Inner projections for two particles on a sphere, with dipolar repulsion

Two spin-½ fermions on the surface of a sphere in ℝ³ have H = −½(∇₁² + ∇₂²) + V, with V = 5/r³ along the chord r, for unit radius. E is the second level of symmetry ³Pᵉ, whose states are functions of r times x₁y₂ − x₂y₁.

Bounds are rounded outwards (lower ones down, upper ones up). Gaps come from the printed numbers.

Write the state as f(r) times the free state with orbital momenta 1 and 1. On f, H = 2 + K + V, and means ⟨…⟩ have the weight r³(4 − r²) on [0, 2]. Here Krᵏ = ¼k(k + 6) rᵏ − k(k + 2) rᵏ⁻², so Kr = −3/r + (7/4)r, Kr² = −8 + 4r² and Kr³ = −15r + (27/4)r³. Its levels are 0, 4, 10, 18, … ⟨Krᵏ⟩ = 0 and ⟨r⟩ = 48/35 give ⟨r⁻¹⟩ = 4/5, ⟨r²⟩ = 2, ⟨r³⟩ = 64/21, ⟨r⁴⟩ = 24/5, ⟨r⁵⟩ = 256/33, ⟨r⁶⟩ = 64/5, ⟨r⁷⟩ = 3072/143, ⟨r⁸⟩ = 256/7 and ⟨r⁹⟩ = 4096/65.

Schwarz's inequality gives V ≥ |g⟩⟨g|/⟨g²/V⟩ for any g. Choosing g = (K − ε)f makes this weaker repulsion solvable: it lifts as many of K's levels above ε as the quadratic form G = ⟨fg⟩ + ⟨g²/V⟩ has negative directions. Try f = 1 − (1/2)r², with Kf = 4 − 2r² and 1/V = r³/5:
⟨f²⟩ = ⟨1 − r² + (1/4)r⁴⟩ = 1 − 2 + 6/5 = 1/5
⟨r³f²⟩ = ⟨r³ − r⁵ + (1/4)r⁷⟩ = 64/21 − 256/33 + 768/143 = 1984/3003.
So G = (1984/15015)(ε − 4)² − (1/5)(ε − 4), negative from 4.000 to 5.514. Hence E − 2 ≥ 5.513.

At ε = 7.902, one of two levels must be lifted:
f = 0.00477 − 0.227r + r² − 0.535r³
g ≈ 0.681/r − 8.03769 + 9.4215r − 3.902r² + 0.61632r³ (used unrounded)
⟨fg⟩ ≈ −0.1248177
⟨g²/V⟩ ≈ 0.1248151.
G ≈ −0.0000026 < 0, so E − 2 ≥ 7.902. Bazley's projection on 2, 3, 4, 8 and 16 of K's eigenfunctions gives 6.766, 7.822, 7.8964, 7.90267 and 7.903359.

Building f from the first n of 1, r, r², …, with Rayleigh–Ritz in the same, encloses E − 2. Gaps are relative to V's shift of this level, about 3.90.
n | lower | upper | gap | time
3 | 7.38 | 9.09 | 44% | 20 ms
4 | 7.9029 | 7.9041 | 0.031% | 20 ms
6 | 7.90331 | 7.90390 | 0.015% | 30 ms
8 | 7.903344 | 7.903423 | 0.0020% | 30 ms
12 | 7.90337932 | 7.90338004 | 1.8×10⁻⁵% | 70 ms
16 | 7.903379398 | 7.903379417 | 4.9×10⁻⁷% | 0.12 s
So 9.903379398 ≤ E ≤ 9.903379417.